Quantum Max Cut on a trivalent cage of 1 triangle, 3 quadrilaterals and 3 pentagons, with weights

On 10 qubits, hᵢⱼ = (1 − SWAPᵢⱼ)/2 projects on a singlet. Bound the top eigenvalue λ of Σ w hᵢⱼ over the 15 edges:
w = 3 on 2–3, 2–8, 3–4, 4–10, 7–8, 7–10
w = 2 on 1–5, 1–6, 5–6
w = 1 on 1–2, 3–9, 4–5, 6–7, 8–9, 9–10

Bounds are rounded outwards (lower ones down, upper ones up). Percentages come from the printed bounds, and the share of λ that the matching achieves is rounded down.

Any state's score bounds λ from below. A maximum cut, {1,3,6,8,10} | {2,4,5,7,9}, misses 1–6, 4–5, and scores 27/2 as a product state. Singlets on the matching 1–5, 2–3, 4–10, 7–8 leave 1/4 on the other edges, and score 11 + 19/4 = 15.75.

From above, a star of d edges has Σh ≤ (d+1)/2, so the positive parts of 2⟨h⟩ − 1 form a fractional matching. Its dual, yᵢ + yⱼ ≥ w with y = 2 on {2,4,7} and 1 on {1,3,5,6,8,10} (0 elsewhere), gives λ ≤ (30 + 12)/2 = 21.

Squares of Hermitian operators are nonnegative, and expand by h² = h and {hᵢⱼ, hᵢₖ} = (hᵢⱼ + hᵢₖ − hⱼₖ)/2. Images are under the 6 symmetries generated by (3 8)(4 7)(5 6) and (1 5)(2 4)(8 10).
  (9 − 3h₁,₂ − 5(h₂,₃ + h₂,₈))² = 81 − 30h₁,₂ − 45(h₂,₃ + h₂,₈) − 7.5(h₁,₃ + h₁,₈) − 12.5h₃,₈, weight 1, 3 images
  (9 − 5(h₂,₃ + h₃,₄) − 3h₃,₉)² = 81 − 45(h₂,₃ + h₃,₄) − 30h₃,₉ − 12.5h₂,₄ − 7.5(h₂,₉ + h₄,₉), weight 1, 3 images
  (3 − 2(h₁,₅ + h₁,₆ + h₅,₆))² = 9 − 6(h₁,₅ + h₁,₆ + h₅,₆), weight 10
The weighted sum is ≥ 0, with constant 3×81 + 3×81 + 10×9 = 576. Dropping non-edges, each coefficient of −h should reach 30w:
  1–2, 4–5, 6–7: 30
  1–5, 1–6, 5–6: 10×6 = 60
  2–3, 2–8, 3–4, 4–10, 7–8, 7–10: 2×45 = 90
  3–9, 8–9, 9–10: 30
So λ ≤ 576/30 = 19.2.

Diagonalization certifies 18.21544 ≤ λ ≤ 18.21545. Measured from the lower end, the stars are 15% off and these squares 5.4%. At level k of a hierarchy, a semidefinite program finds the best sum of squares of degree-k polynomials in Paulis or swaps:
  Pauli level 1 (12 moments): λ ≤ 25.9102, 42% off
  swap level 1 (132 moments): λ ≤ 18.4921, 1.5% off
  Pauli level 2 (132 moments): λ ≤ 18.2847, 0.38% off
  swap level 1 plus products of two edges (471 moments, 0.4 s): λ ≤ 18.21554, <0.001% off

Uncertified ⟨h⟩ at swap level 1 (in brackets, one of several top eigenstates, symmetrized), for one edge of each symmetry class: 0.50 (0.42) on 1–2, 0.50 (0.50) on 1–5, 0.68 (0.68) on 2–3, 0.57 (0.56) on 3–9. The relaxation puts 7.557 on the 21 pairs within {2,3,4,7,8,9,10}, where a total spin ≥ 1/2 allows (7 − 1)(7 + 3)/8 = 7.5. That constraint alone gives 18.4661, closing 9% of the gap.

Total spin 5 scores 0. For each lower total spin S, the top eigenvalue, and its bound from swap level 1 with ⟨hS²⟩ = S(S+1)⟨h⟩ imposed:
  S = 4, irrep [9,1], dimension 10 − 1 = 9: x/2 ≈ 6.595, where x³ − 18x² + 68x − 60 = 0; bound 6.597
  S = 3, irrep [8,2], dimension 45 − 10 = 35: 12.028; bound 12.312
  S = 2, irrep [7,3], dimension 120 − 45 = 75: 15.245; bound 16.034
  S = 1, irrep [6,4], dimension 210 − 120 = 90: 17.833; bound 18.155
  S = 0, irrep [5,5], dimension 252 − 210 = 42: 18.215; bound 18.439
Only S = 0 has a bound reaching λ.

By the printed squares alone, the matching achieves 15.75/19.2 ≥ 82.0% of λ.